Bounds from the relative motion of a pair: 6 electrons (5 up, 1 down) in a 2D trap at coupling 1

In the 2D continuum and in oscillator units, 6 electrons (5 up, 1 down) have H = Σ (pᵢ² + rᵢ²)/2 + Σ 1/rᵢⱼ, with 15 pairs. Bound the lowest energy E.

Final and intermediate bounds are rounded outwards (lower ones down, upper ones up), with their coefficients rounded in the safe direction. Gaps come from the printed bounds.

1. Hall and Post's identity. Σ pᵢ² = ((Σ pᵢ)² + Σ (pᵢ − pⱼ)²)/6, and the same holds for positions. So H is the centre of mass, at 1, plus 1/3 of a sum over pairs of h = −∇² + r²/4 + 3/r. Total spin at least 2 makes at least 3·6·4/8 + 3 = 12 of the 15 pairs triplets on average, and those are odd in r. Odd levels lie higher, so that least number is the worst case.

2. The pair. If φu > 0 and Q = r(h − ε)(φu)/φ ≥ 0, then h ≥ ε at that angular momentum, by Barta's inequality. The polynomial u is the series solution of Q = 0, cut off and rounded down.
Even pairs are lowest at ℓ = 0.
ε = 3.07, φ = exp(−0.165r²): Q = −ru″ − (1 − 0.66r²)u′ + (3 − 2.41r + 0.1411r³)u.
Then u = 1 + 3r gives Q ≥ 6.59r − 5.25r² + 0.141r³ + 0.423r⁴ ≥ r(r − 1.926)²(1.7703 + 0.423r), term by term.
ε = 3.293, φ = exp(−0.24r²): Q = −ru″ − (1 − 0.96r²)u′ + (3 − 2.333r + 0.0196r³)u.
Then u = 1 + 3r + 1.66r² gives Q ≥ 0.027r + 0.861r² − 0.6660r³ + 0.0588r⁴ + 0.03253r⁵ ≥ r²(r − 2.1)²(0.195 + 0.03253r), term by term.
Odd pairs are lowest at ℓ = 1.
ε = 3.58, φ = r·exp(−0.225r²): Q = −ru″ − (3 − 0.9r²)u′ + (3 − 1.78r + 0.0475r³)u.
Then u = 1 + r gives Q ≥ 1.22r − 0.88r² + 0.0475r³ + 0.0475r⁴ ≥ r(r − 2.18)²(0.2546 + 0.0475r), term by term.
The first polynomials give E ≥ 1 + 3.07 + 4·3.58 = 18.39, and the last E ≥ 1 + 3.293 + 4·3.58 = 18.613.

3. A tangent instead. 1/r is convex in r², so 1/r ≥ 3/(2d) − r²/(2d³) for any d > 0, which leaves a solvable oscillator. The sum of rᵢⱼ² is the particle number times the sum of squared distances from the centre of mass, so only the relative modes soften, to a frequency Ω. Here Ω² = 1 − 6/d³ and the constant is 22.5/d. Filling shells, the relative modes give at least 11Ω. At and near the optimized d:
d = 2.2: Ω = √(1 − 6/2.2³) ≥ 0.6606 and E ≥ 1 + 11·0.6606 + 22.5/2.2 ≥ 18.493
d = 2.4: Ω = √(1 − 6/2.4³) ≥ 0.7523 and E ≥ 1 + 11·0.7523 + 22.5/2.4 ≥ 18.650
d = 3: Ω = √(1 − 6/3³) ≥ 0.8819 and E ≥ 1 + 11·0.8819 + 22.5/3 ≥ 18.200

4. A trial state. Fill the unit oscillator's orbitals, labelled by right and left circular quanta: (0,0) (1,0) (0,1) (2,0) (0,2) for spin up; (0,0) for spin down. The pair distribution follows from the form factors ⟨a|e^(ik·r)|b⟩, quoted without e^(−x/2), where x = k²/2. Each mode contributes the Laguerre polynomial Lₙ(y) on the diagonal, and the squared modulus (m!/n!)y^(n−m)[Lₘ^(n−m)(y)]² between m < n quanta, with y = x/2. The squared form factors between different orbitals are x/2 for (0,0)(1,0), (0,0)(0,1); x²/8 for (0,0)(2,0), (0,0)(0,2); x²/4 for (1,0)(0,1); x − x²/2 + x³/16 for (1,0)(2,0), (0,1)(0,2); x³/16 for (1,0)(0,2), (0,1)(2,0); x⁴/64 for (2,0)(0,2).
The diagonal form factors sum to 6 − 3x + x²/4, whose square is 36 − 36x + 12x² − 3x³/2 + x⁴/16.
Exchange removes the sum of all squared moduli, 5 + 2x² + x⁴/16 (spin up) and 1 (spin down).
Halving the rest, Σ⟨e^(ik·rᵢⱼ)⟩ = (15 − 18x + 5x² − 3x³/4)e^(−x). By Fourier transformation, xʲe^(−x) adds to ⟨rˢ⟩ the Gaussian's value times (−s/2)(1 − s/2)…(j − 1 − s/2).
In Σ⟨1/rᵢⱼ⟩ the powers of x count as 1, 1/2, 3/4, 15/8 times √(π/2), which gives (15 − 9 + 15/4 − 45/32)·√(π/2) ≤ 10.458.
No particle can lose a quantum, so the centre of mass is in its ground state, and the relative motion has the oscillator energy 6 + 5 = 11, half of it kinetic.

5. The upper bound. Stretching only the relative coordinates by t gives ⟨H⟩ ≤ 1 + 11/(2t²) + 11t²/2 + 10.458/t. At t = 1.21, E ≤ 21.453.

Result: 18.650 ≤ E ≤ 21.453. Relative to the trial energy's rise above the free level, 21.453 − 12 = 9.453, the gaps are 32.4% (first polynomial), 30.0% (last polynomial) and 29.7% (tangent). The pair's numerical solution, which guided each ε, would raise 18.613 to 18.905 (uncertified).

Second case. 6 electrons (5 up, 1 down) have H = Σ (pᵢ² + rᵢ²)/2 + Σ 1.7/rᵢⱼ, with 15 pairs.

1. Hall and Post's identity. Σ pᵢ² = ((Σ pᵢ)² + Σ (pᵢ − pⱼ)²)/6, and the same holds for positions. So H is the centre of mass, at 1, plus 1/3 of a sum over pairs of h = −∇² + r²/4 + 5.1/r. Total spin at least 2 makes at least 3·6·4/8 + 3 = 12 of the 15 pairs triplets on average, and those are odd in r.

2. The pair.
Even pairs are lowest at ℓ = 0.
ε = 3.9, φ = exp(−0.105r²): Q = −ru″ − (1 − 0.42r²)u′ + (5.1 − 3.48r + 0.2059r³)u.
Then u = 1 + 5.1r gives Q ≥ 22.5r − 15.7r² + 0.205r³ + 1.05r⁴ ≥ r(r − 2.17)²(4.762 + 1.05r), term by term.
ε = 4.25, φ = exp(−0.205r²): Q = −ru″ − (1 − 0.82r²)u′ + (5.1 − 3.43r + 0.0819r³)u.
Then u = 1 + 5.1r + 5.6r² gives Q ≥ 0.18r + 15.2r² − 9.95r³ + 0.417r⁴ + 0.458r⁵ ≥ r²(r − 2.405)²(2.6199 + 0.458r), term by term.
ε = 4.366, φ = exp(−0.245r²): Q = −ru″ − (1 − 0.98r²)u′ + (5.1 − 3.386r + 0.0099r³)u.
Then u = 1 + 5.1r + 5.656r² + 1.841r³ gives Q ≥ 0.006r² + 1.3335r³ − 0.77060r⁴ + 0.055994r⁵ + 0.018225r⁶ ≥ r³(r − 2.87)²(0.1606 + 0.018225r), term by term.
Odd pairs are lowest at ℓ = 1.
ε = 4.44, φ = r·exp(−0.195r²): Q = −ru″ − (3 − 0.78r²)u′ + (5.1 − 2.88r + 0.0979r³)u.
Then u = 1 + 1.7r gives Q ≥ 5.79r − 3.57r² + 0.0979r³ + 0.166r⁴ ≥ r(r − 2.49)²(0.9245 + 0.166r), term by term.
ε = 4.579, φ = r·exp(−0.24r²): Q = −ru″ − (3 − 0.96r²)u′ + (5.1 − 2.659r + 0.0196r³)u.
Then u = 1 + 1.7r + 0.75r² gives Q ≥ 0.011r + 0.936r² − 0.535r³ + 0.0333r⁴ + 0.0147r⁵ ≥ r²(r − 2.81)²(0.1159 + 0.0147r), term by term.
The first polynomials give E ≥ 1 + 3.9 + 4·4.44 = 22.66, and the last E ≥ 1 + 4.366 + 4·4.579 ≥ 23.68.

3. A tangent instead. Here Ω² = 1 − 10.2/d³ and the constant is 38.25/d. Filling shells, the relative modes give at least 11Ω. At and near the optimized d:
d = 2.3: Ω = √(1 − 10.2/2.3³) ≥ 0.4020 and E ≥ 1 + 11·0.4020 + 38.25/2.3 ≥ 22.05
d = 2.6: Ω = √(1 − 10.2/2.6³) ≥ 0.6478 and E ≥ 1 + 11·0.6478 + 38.25/2.6 ≥ 22.83
d = 3.3: Ω = √(1 − 10.2/3.3³) ≥ 0.8462 and E ≥ 1 + 11·0.8462 + 38.25/3.3 ≥ 21.89

4. A trial state. As in the last case.

5. The upper bound. Stretching only the relative coordinates by t gives ⟨H⟩ ≤ 1 + 11/(2t²) + 11t²/2 + 17.779/t. At t = 1.33, E ≤ 27.21.

Result: 23.68 ≤ E ≤ 27.21. Relative to the trial energy's rise above the free level, 27.21 − 12 = 15.21, the gaps are 29.9% (first polynomial), 23.2% (last polynomial) and 28.8% (tangent). The pair's numerical solution would raise 23.68 to 23.82 (uncertified).